Ground-space overlaps and the gap of an anisotropic spin-½ ladder with an exact ground state

On an infinite chain with the rung singlet |s⟩ and the rung triplets |+⟩, |0⟩, |−⟩, Ω has amplitudes ⋯A(s₁)A(s₂)⋯, where
A(s) = [[4,0], [0,4]]
A(+) = [[0,8], [0,0]]
A(0) = [[1,0], [0,−1]]
A(−) = [[0,0], [−1,0]]
In H = Σhᵢ, each h projects 2 adjacent sites on the kernel of their density matrix in Ω. Bound the bulk gap Δ.

All bounds are rounded outwards (lower ones down, upper ones up). Percentages come from the printed bounds.

The entries of A(s₁)A(s₂) give the 2-site states that occur in Ω:
(1,1): 16|ss⟩ + 4|s0⟩ − 8|+−⟩ + 4|0s⟩ + |00⟩
(1,2): 32|s+⟩ + 32|+s⟩ − 8|+0⟩ + 8|0+⟩
(2,1): −4|s−⟩ + |0−⟩ − 4|−s⟩ − |−0⟩
(2,2): 16|ss⟩ − 4|s0⟩ − 4|0s⟩ + |00⟩ − 8|−+⟩
They span 4 of 16 dimensions. Products of length 1 span all 2×2 matrices and 2 sites have exactly 4 zero-energy states. So on any longer stretch those differ only by their end indices, and Ω is the infinite chain's only one.

Lower bounds. Let εₘ be the least nonzero level of m consecutive terms with open ends. Terms more than 1 apart commute, so their products are ≥ 0, and ‖h‖ ≤ 1. Squaring the block and adding its translates, as Knabe did, then gives Δ ≥ (mεₘ − 1)/(m − 1). A semidefinite program also finds a γ for which H² − γH splits into positive m-term pieces and positive distant products, so Δ ≥ γ.
m | largest matrix | εₘ ≥ | Knabe | unknowns in the program | γ | seconds
2 | 20 | 19/34 | 2/17 | 24 | 0.117647 | 0.06
3 | 70 | 0.3760 | 0.064 | – | not run | 0.02
4 | 252 | 0.2861 | 0.0481 | – | not run | 0.1
5 | 924 | 0.2358 | 0.0447 | – | not run | 3

The transfer map E(X) = ΣA(s)XA(s)ᵀ is [[17,64], [1,17]] on X₁₁,X₂₂ and 15 on X₁₂ (likewise transposed). From (x − 9)(x − 15)²(x − 25) = 0 its top eigenvalue is λ = 25, with left eigenvector L = diag(1, 8) and right R = diag(8, 1). The next in modulus is 15, so the correlation length is 1.96.

Inner products of n-site ground states are entries of Eⁿ, here block by block:
E²: [[353,2176], [34,353]]; 225
E³: [[8177,59584], [931,8177]]; 3375
They fix δ = ‖G_XY G_YZ − G_XYZ‖, where G projects on the zero-energy states of adjacent stretches X, Y, Z. Following Fannes, Nachtergaele and Werner, cover the chain by blocks XY of m terms, s = |X| = |Z| sites apart. Each is at least εₘ(1 − G), and those projectors add up to an operator with gap at least 1 − 2δ. Averaging over the s placements gives Δ ≥ (s/m)εₘ(1 − 2δ):
2+1+2 sites: δ ≤ 0.548, no bound
2+2+2 sites: δ ≤ 0.319, Δ ≥ (2/3)·0.3760·0.362 ≥ 0.0907
3+2+3 sites: δ ≤ 0.346, Δ ≥ (3/4)·0.2861·0.308 ≥ 0.0660
3+3+3 sites: δ ≤ 0.207, Δ ≥ (3/5)·0.2358·0.586 ≥ 0.0829
Nachtergaele's martingale method instead sorts an excitation by the leftmost site Z at which it leaves the ground space. If YZ has n sites and m terms, X is infinite and δ√n < 1, then Δ ≥ εₘ(1 − δ√n)²/m:
∞+2+1 sites: δ ≤ 0.295, δ√3 ≤ 0.511, Δ ≥ 19/34·0.489²/2 ≥ 0.0668
∞+3+1 sites: δ ≤ 0.175, δ√4 ≤ 0.35, Δ ≥ 0.3760·0.65²/3 ≥ 0.0529
∞+4+1 sites: δ ≤ 0.104, δ√5 ≤ 0.233, Δ ≥ 0.2861·0.767²/4 ≥ 0.0420
∞+5+1 sites: δ ≤ 0.0623, δ√6 ≤ 0.153, Δ ≥ 0.2358·0.847²/5 ≥ 0.0338

One site has density matrix [[16,0,0,0], [0,4,0,0], [0,0,1,0], [0,0,0,4]]/25. A single mode Σₓe^(ikx)(Oₓ − ⟨O⟩)Ω is orthogonal to Ω, so Δ is at most its energy f/S, where f and S are the Fourier sums over all x of ⟨O₀†HOₓ⟩ and of the connected Cₓ = ⟨O₀†Oₓ⟩. Cₓ and S come from unrounded values. The 9 best distinct bounds from Sᶻ and the |s⟩⟨t|, with k the best multiple of π/2 or π/3 for each O:
O | ⟨O⟩ | C₀, C₁, C₂ | f | k | S | Δ ≤
Sᶻ | 0 | 8/25, −64/625, −0.0369 | 104/289 − (104/289) cos k | π/3 | 136/481 | 0.637
|s⟩⟨s| | 16/25 | 144/625, 0, 0 | 504/1445 − (20232/180625) cos k | 0 | 144/625 | 297/289
|s⟩⟨+| | 0 | 4/25, 64/625, 192/3125 | 126/1445 + 0.0266 cos k | 0 | 84/125 | 0.170
|s⟩⟨0| | 0 | 1/25, 16/625, 0.00922 | 63/2890 + (247/14450) cos k | 0 | 3/25 | 281/867
|+⟩⟨s| | 0 | 16/25, 64/625, 192/3125 | 240/289 − 0.1393 cos k | 0 | 144/125 | 0.600
|+⟩⟨+| | 4/25 | 84/625, −16/625, −0.00922 | 52/289 − (68/625) cos k | π/3 | 0.125 | 1.01
|+⟩⟨0| | 0 | 1/25, −4/625, −12/3125 | 15/289 − 0.0393 cos k | π/3 | 99/2375 | 0.774
|+⟩⟨−| | 0 | 4/25, 0, 0 | 4/17 − (36/425) cos k | 0 | 4/25 | 16/17
|0⟩⟨s| | 0 | 16/25, 16/625, 0.00922 | 1.06 − 0.142 cos k | 0 | 18/25 | 1.28
Optimizing a plane wave of one tensor that replaces the A's on 1, 2, 3, 4 sites (12, 48, 192, 768 parameters, 5 s) gives Δ ≤ 0.117648, 0.117648, 0.117648, 0.117648 at k = 0.

So 2/17 ≤ Δ ≤ 0.117648, a width of under 0.001% of the upper bound. Overlapping blocks reach 77% of the upper bound, and the martingale method 57%.